Excited levels of a Coulomb, logarithmic and linear potential for bottomonium, bounded by tangent power laws

In the continuum in three dimensions, H = −0.2∇² + V(r), in GeV and GeV⁻¹, for two quarks of mass 5, with V(r) = −0.25/r + 0.2 ln r + 0.1r. A level (n,ℓ) has n radial nodes and angular momentum ℓ. Bound (0,5), (1,4), (2,2), (3,1), (2,3), (4,0), (1,5), (0,8) and (2,8), with errors relative to each level's kinetic energy.

Bounds are rounded outwards (lower ones down, upper ones up). Errors and gaps come from the printed numbers.

Here V′ = 0.05(5/r² + 4/r + 2) is positive, and V″ = −0.1(5 + 2r)/r³. If V is a convex function of h(r), each tangent c + a h lies below V and bounds every level from below, by min–max. Concavity gives upper bounds. Any contact radius t is valid. The tables round the best t, and give the tangent's a and c, the level in the potential a h, and the bound that results. Errors are measured from the middle of the node count's intervals, in the last table.

For h = −1/r, rV″ + 2V′ = 0.2/r + 0.2 is positive, so V is convex in h. Then a = 0.05(5 + 4t + 2t²) and c = 0.2(1 + t + ln(t)). The Coulomb levels give E ≥ c − 1.25a²/N², with N = n + ℓ + 1. This is best where t³V′ = 0.05t(5 + 4t + 2t²) equals 0.4N².
level | N | t | a | c | level of a h | lower | error
(0,5) | 6 | 4.5 | 3.175 | 1.4008 | −0.3500 | 1.050 | 9.9%
(1,4) | 6 | 4.5 | 3.175 | 1.4008 | −0.3500 | 1.050 | 28%
(2,2) | 5 | 3.9 | 2.551 | 1.2522 | −0.3254 | 0.926 | 49%
(3,1) | 5 | 3.9 | 2.551 | 1.2522 | −0.3254 | 0.926 | 64%
(2,3) | 6 | 4.5 | 3.175 | 1.4008 | −0.3500 | 1.050 | 43%
(4,0) | 5 | 3.9 | 2.551 | 1.2522 | −0.3254 | 0.926 | 76%
(1,5) | 7 | 5.1 | 3.871 | 1.5458 | −0.3823 | 1.163 | 24%
(0,8) | 9 | 6.2 | 5.334 | 1.8049 | −0.4391 | 1.365 | 7.1%
(2,8) | 11 | 7.1 | 6.711 | 2.0120 | −0.4653 | 1.546 | 27%

For h = r², rV″ − V′ = −0.75/r² − 0.4/r − 0.1 is negative, so V is concave in h. Then a = 0.025(5 + 4t + 2t²)/t³ and c = 0.025(−15/t − 4 + 2t + 8 ln(t)). The oscillator gives E ≤ c + M√(0.2a), with M = 4n + 2ℓ + 3. This is best where t³V′ = 0.05t(5 + 4t + 2t²) equals 0.1M².
level | M | t | a | c | level of a h | upper | error
(0,5) | 13 | 4.8 | 0.015887 | 0.3756 | 0.7328 | 1.109 | 6.3%
(1,4) | 15 | 5.4 | 0.013482 | 0.4378 | 0.7789 | 1.217 | 16%
(2,2) | 15 | 5.4 | 0.013482 | 0.4378 | 0.7789 | 1.217 | 27%
(3,1) | 17 | 5.9 | 0.011956 | 0.4864 | 0.8313 | 1.318 | 32%
(2,3) | 17 | 5.9 | 0.011956 | 0.4864 | 0.8313 | 1.318 | 23%
(4,0) | 19 | 6.4 | 0.01073 | 0.5327 | 0.8802 | 1.413 | 37%
(1,5) | 17 | 5.9 | 0.011956 | 0.4864 | 0.8313 | 1.318 | 13%
(0,8) | 19 | 6.4 | 0.01073 | 0.5327 | 0.8802 | 1.413 | 3.9%
(2,8) | 27 | 8.3 | 0.0076943 | 0.6931 | 1.0592 | 1.753 | 13%

For h = r, V″ = −0.1(5 + 2r)/r³ is negative, so V is concave in h. Then a = 0.05(5/t² + 4/t + 2) and c = 0.1(−5/t − 2 + 2 ln(t)). By scaling, E ≤ c + 0.2ε(5a)^(2/3), where ε is a node-count bound for −∇² + r.
level | ε | t | a | c | level of a h | upper | error
(0,5) | 6.4931 | 4.7 | 0.153871 | 0.00313 | 1.09035 | 1.0935 | 2.1%
(1,4) | 6.9993 | 5.2 | 0.14771 | 0.0336 | 1.1438 | 1.178 | 5.7%
(2,2) | 6.8689 | 5 | 0.15000 | 0.0219 | 1.1340 | 1.156 | 11%
(3,1) | 7.4057 | 5.5 | 0.14463 | 0.0500 | 1.1933 | 1.244 | 14%
(2,3) | 7.5047 | 5.6 | 0.14369 | 0.0553 | 1.2040 | 1.260 | 8.4%
(4,0) | 7.9442 | 6 | 0.14028 | 0.0750 | 1.2543 | 1.330 | 18%
(1,5) | 7.637 | 5.7 | 0.14278 | 0.0604 | 1.2201 | 1.281 | 4.4%
(0,8) | 8.3982 | 6.3 | 0.138045 | 0.08874 | 1.31183 | 1.4006 | 1.0%
(2,8) | 10.383 | 8 | 0.12891 | 0.1534 | 1.5495 | 1.703 | 3.3%

A validated node count gives the true levels. They are shown with the gap between the best bounds above, the uncertified kinetic energy and mean radius, and the local power 1 + rV″/V′ there:
level | E between | envelope gap | ⟨T⟩ | ⟨r⟩ | power
(0,5) | 1.08601 and 1.08602 | 12% | 0.364 | 4.72 | 0.58
(1,4) | 1.1561 and 1.1562 | 33% | 0.385 | 5.14 | 0.61
(2,2) | 1.1141 and 1.1142 | 60% | 0.384 | 5.00 | 0.60
(3,1) | 1.1864 and 1.1865 | 78% | 0.408 | 5.43 | 0.63
(2,3) | 1.2256 and 1.2257 | 52% | 0.407 | 5.55 | 0.64
(4,0) | 1.2539 and 1.2540 | 93% | 0.433 | 5.84 | 0.65
(1,5) | 1.2628 and 1.2629 | 29% | 0.409 | 5.68 | 0.65
(0,8) | 1.39604 and 1.39605 | 8.1% | 0.437 | 6.34 | 0.68
(2,8) | 1.6860 and 1.6861 | 30% | 0.518 | 8.00 | 0.75

Of the eight steps between these levels in order of energy, the envelopes prove (1,5) < (0,8) and (0,8) < (2,8). Convexity in −1/r itself (Baumgartner–Grosse–Martin) puts (1,4) above (0,5), (2,3) above (1,4), (3,1) above (2,2) and (4,0) above (3,1), in fact by 0.070, 0.070, 0.072 and 0.068. Concavity in r² puts (2,2) below (1,4), (3,1) below (2,3) and (2,3) below (1,5), in fact by 0.042, 0.039 and 0.037.